Casimir bounds for spins 2 on a polyhedron of 6 triangles and 9 quadrilaterals

All 14 sites have spin s = 2. H = Σ J Sᵢ·Sⱼ over 27 bonds:
J = 4 on 1–2, 1–11, 2–3, 2–10, 3–9, 4–5, 4–7, 4–8, 5–6, 6–7, 6–14, 7–13, 8–13, 9–10, 9–12, 10–11, 11–12, 13–14
J = 1 on 1–6, 2–5, 3–4, 5–7, 7–8, 7–14, 8–9, 11–14, 12–13
Bound E₀, the lowest of its 6.1×10⁹ energies, by splitting H into solvable pieces.

Bounds are rounded outwards (lower ones down, upper ones up). Gaps, the slack and its shares come from the printed numbers.

If H is a sum of pieces, E₀ is at least the sum of their lowest eigenvalues. S(A) sums the spins on the sites A, so S(A)² = Σ s(s+1) + 2Σ Sᵢ·Sⱼ. Two such spins of sizes a and b, coupled to c (written a ⊗ b → c), have S(A)·S(B) = [c(c+1) − a(a+1) − b(b+1)]/2. Images are under the 6 symmetries generated by (1 12)(2 9)(5 8)(6 13) and (1 3)(4 6)(8 14)(9 11).

Minimizing each bond, E₀ ≥ −18×4×2×(2 + 1) − 9×2×(2 + 1) = −486. That would need S₇·S(4,5,6,8,13,14) = −6×6 = −36, below its minimum −26.

A star is a site with some of its neighbours. A linear program shares the couplings among stars:
  0.5 S₇·S(4,5,6,8,13,14) ≥ −0.5×2×(12 + 1) = −13
  0.5 S₂·S(1,3,5,10) ≥ −0.5×2×(8 + 1) = −9; likewise S₉·S(3,8,10,12) and S₁₁·S(1,10,12,14)
  S₄·S(3,5,7,8) ≥ −2×(8 + 1) = −18; likewise S₆·S(1,5,7,14) and S₁₃·S(7,8,12,14)
  0.5 S₅·S(2,4,6,7) ≥ −0.5×2×(8 + 1) = −9; likewise S₈·S(4,7,9,13) and S₁₄·S(6,7,11,13)
  3.5 S₂·S(1,3,10) ≥ −3.5×2×(6 + 1) = −49; likewise S₉·S(3,10,12) and S₁₁·S(1,10,12)
  2.5 S₄·S(5,7,8) ≥ −2.5×2×(6 + 1) = −35; likewise S₆·S(5,7,14) and S₁₃·S(7,8,14)
Pairs in several pieces get their full J: 3.5 + 0.5 = 4 on 1–2, 2–10; 2×0.5 = 1 on 2–5, 5–7; 2.5 + 1 + 0.5 = 4 on 4–5, 4–7 (and pairs equivalent by symmetry). So E₀ ≥ −13 − 3×9 − 3×18 − 3×9 − 3×49 − 3×35 = −373. No weights do better: ⟨Sᵢ·Sⱼ⟩ = −14/3 on 1–2, 2–10; −4 on 1–6, 2–5; −29/6 on 4–5; −13/3 on 4–7, 5–7 (and images) obeys all such inequalities at this energy. But it makes S(4,5,7)² = 18 + 2×(−29/6 − 2×13/3) = −9, below its minimum 0.

Adding triangles:
  S₂·S(1,3,5,10) ≥ −2×(8 + 1) = −18; likewise S₉·S(3,8,10,12) and S₁₁·S(1,10,12,14)
  S₄·S(3,5,7,8) ≥ −2×(8 + 1) = −18; likewise S₆·S(1,5,7,14) and S₁₃·S(7,8,12,14)
  3 S₂·S(1,3,10) ≥ −3×2×(6 + 1) = −42; likewise S₉·S(3,10,12) and S₁₁·S(1,10,12)
  2 S₄·S(5,7,8) ≥ −2×2×(6 + 1) = −28; likewise S₆·S(5,7,14) and S₁₃·S(7,8,14)
  0.5 S₄·S(5,8) ≥ −0.5×2×(4 + 1) = −5; likewise S₆·S(5,14) and S₁₃·S(8,14)
  0.25 S(4,5,7)² ≥ 0; likewise S(4,7,8)², S(5,6,7)², S(6,7,14)², S(7,8,13)² and S(7,13,14)²
Pairs in several pieces get their full J: 3 + 1 = 4 on 1–2, 2–10; 2 + 1 + 2×0.5 = 4 on 4–5, 4–7; 2×0.5 = 1 on 5–7 (and pairs equivalent by symmetry). Subtract the squares' s(s+1) terms, 4.5×6 = 27. So E₀ ≥ −3×18 − 3×18 − 3×42 − 3×28 − 3×5 − 27 = −360. Bicliques such as S(1,5)·S(2,6) gain nothing.

S(A)², S(B)² and S(A)·S(B) commute, so mixed pieces are solvable too, bonded or not:
  S₂·S(1,3,5,10) ≥ −2×(8 + 1) = −18; likewise S₉·S(3,8,10,12) and S₁₁·S(1,10,12,14)
  S₄·S(3,5,7,8) ≥ −2×(8 + 1) = −18; likewise S₆·S(1,5,7,14) and S₁₃·S(7,8,12,14)
  3 S₂·S(1,3,10) ≥ −3×2×(6 + 1) = −42; likewise S₉·S(3,10,12) and S₁₁·S(1,10,12)
  3 S₄·S(5,7,8) + 0.25 S(5,7,8)² is least at 2 ⊗ 6 → 4: 3×(−14) + 0.25×42 = −31.5 [3 images]
  −0.5 S₅·S₈ ≥ −0.5×2×2 = −2; likewise S₅·S₁₄ and S₈·S₁₄
Pairs in several pieces get their full J: 3 + 1 = 4 on 1–2, 2–10, 4–5, 4–7; 2×0.5 = 1 on 5–7; 0.5 − 0.5 = 0 on 5–8 (and pairs equivalent by symmetry). Subtract the squares' s(s+1) terms, 2.25×6 = 13.5. So E₀ ≥ −3×18 − 3×18 − 3×42 − 3×31.5 − 3×2 − 13.5 = −348.

Any state's mean energy bounds E₀ from above. A collinear state with 2, 4, 6, 9, 11, 13 down frustrates 5–7, 7–8, 7–14 and gives −18×16 − 6×4 + 3×4 = −300. In a coupled state Sᵢ acts as gᵢS(A) (projection theorem), with g = 1 at first. Joining A to B adds the energy K times the product S(A)·S(B), where K = Σ J gᵢgⱼ over the bonds between them:
  Align S(3,10,12) to 6: g = 1/3.
  Align S(4,13) to 4: g = 1/2.
  Align S(5,7,14) to 6: g = 1/3, inner bonds 2×1×4 = 8.
  S(3,10,12) with S₉, 6 ⊗ 2 → 4: product (20 − 42 − 6)/2 = −14, K = 3×4×(1/3) = 4, energy −56; g scales by (42 − 14)/20 = 7/5 and −2/5.
  S₁ with S(3,9,10,12), 2 ⊗ 4 → 6: product (42 − 6 − 20)/2 = 8, K = 0, energy 0; g scales by (6 + 8)/42 = 1/3 and 2/3.
  S(1,3,9,10,12) with S₂, 6 ⊗ 2 → 4: product (20 − 42 − 6)/2 = −14, K = 4×(1/3) + 2×4×(14/45) = 172/45, energy −2408/45; g scales by (42 − 14)/20 = 7/5 and −2/5.
  S(1,2,3,9,10,12) with S₁₁, 4 ⊗ 2 → 2: product (6 − 20 − 6)/2 = −10, K = 4×(7/15) + 2×4×(98/225) = 1204/225, energy −2408/45; g scales by (20 − 10)/6 = 5/3 and −2/3.
  S(1,2,3,9,10,11,12) with S(5,7,14), 2 ⊗ 6 → 8: product (72 − 6 − 42)/2 = 12, K = 2×1×(−2/3)×(1/3) = −4/9, energy −16/3; g scales by (6 + 12)/72 = 1/4 and 3/4.
  S(1,2,3,5,7,9,10,11,12,14) with S₆, 8 ⊗ 2 → 6: product (42 − 72 − 6)/2 = −18, K = 1×(7/36) + 3×4×(1/4) = 115/36, energy −57.5; g scales by (72 − 18)/42 = 9/7 and −2/7.
  S(1,2,3,5,6,7,9,10,11,12,14) with S₈, 6 ⊗ 2 → 8: product (72 − 42 − 6)/2 = 12, K = 1×(9/28) + 1×(−1/5) = 17/140, energy 51/35; g scales by (42 + 12)/72 = 3/4 and 1/4.
  S(1,2,3,5…12,14) with S(4,13), 8 ⊗ 4 → 4: product (20 − 72 − 20)/2 = −36, K = 2×1×(7/40)×(1/2) + 4×4×(27/112)×(1/2) + 2×4×(1/4)×(1/2) = 869/280, energy −7821/70.
So E₀ ≤ 8 − 56 − 2×2408/45 − 16/3 − 57.5 + 51/35 − 7821/70 = −20672/63, with S = 4.

method | certified E₀ | relative gap to −338.03
27 bonds | ≥ −486.00 | 44%
+ 172 stars | ≥ −373.00 | 10%
+ 6 triangles | ≥ −360.00 | 6.5%
+ 15 bicliques | ≥ −360.00 | 6.5%
15 pieces as above | ≥ −348.00 | 2.9%
SDP, ⟨O†O⟩ ≥ 0 for O linear in the spins (25 moments, <0.1 s) | ≥ −450.01 | 33%
SDP, O quadratic (836 moments, 1 s) | ≥ −338.56 | 0.16%
collinear | ≤ −300.00 | 11%
coupled | ≤ −328.12 | 2.9%
matrix-product state (80 multiplets kept, S = 4, 5 s) | ≤ −338.03 | 0

Uncertified ⟨Sᵢ·Sⱼ⟩, averaged over images, in the matrix-product state (coupled state in brackets): −4.59 (−4.56) on 1–2, −3.59 (−3.27) on 1–6, −3.61 (−2.58) on 2–5, −4.49 (−4.46) on 2–10, −4.58 (−4.45) on 4–5, −4.50 (−4.39) on 4–7, 3.91 (3.95) on 5–7. The last split's slack, −338.03 + 348 = 9.97, divides among its pieces by how far their means in that state (from unrounded correlations) exceed their minima:
piece | mean | minimum | share with images
3 S₂·S(1,3,10) | −41.02 | −42 | 29%
3 S₄·S(5,7,8) + 0.25 S(5,7,8)² | −30.70 | −31.5 | 24%
S₄·S(3,5,7,8) | −17.27 | −18 | 22%
S₂·S(1,3,5,10) | −17.29 | −18 | 21%
−0.5 S₅·S₈ | −1.912 | −2 | 3%
Rounding makes the shares total 99%.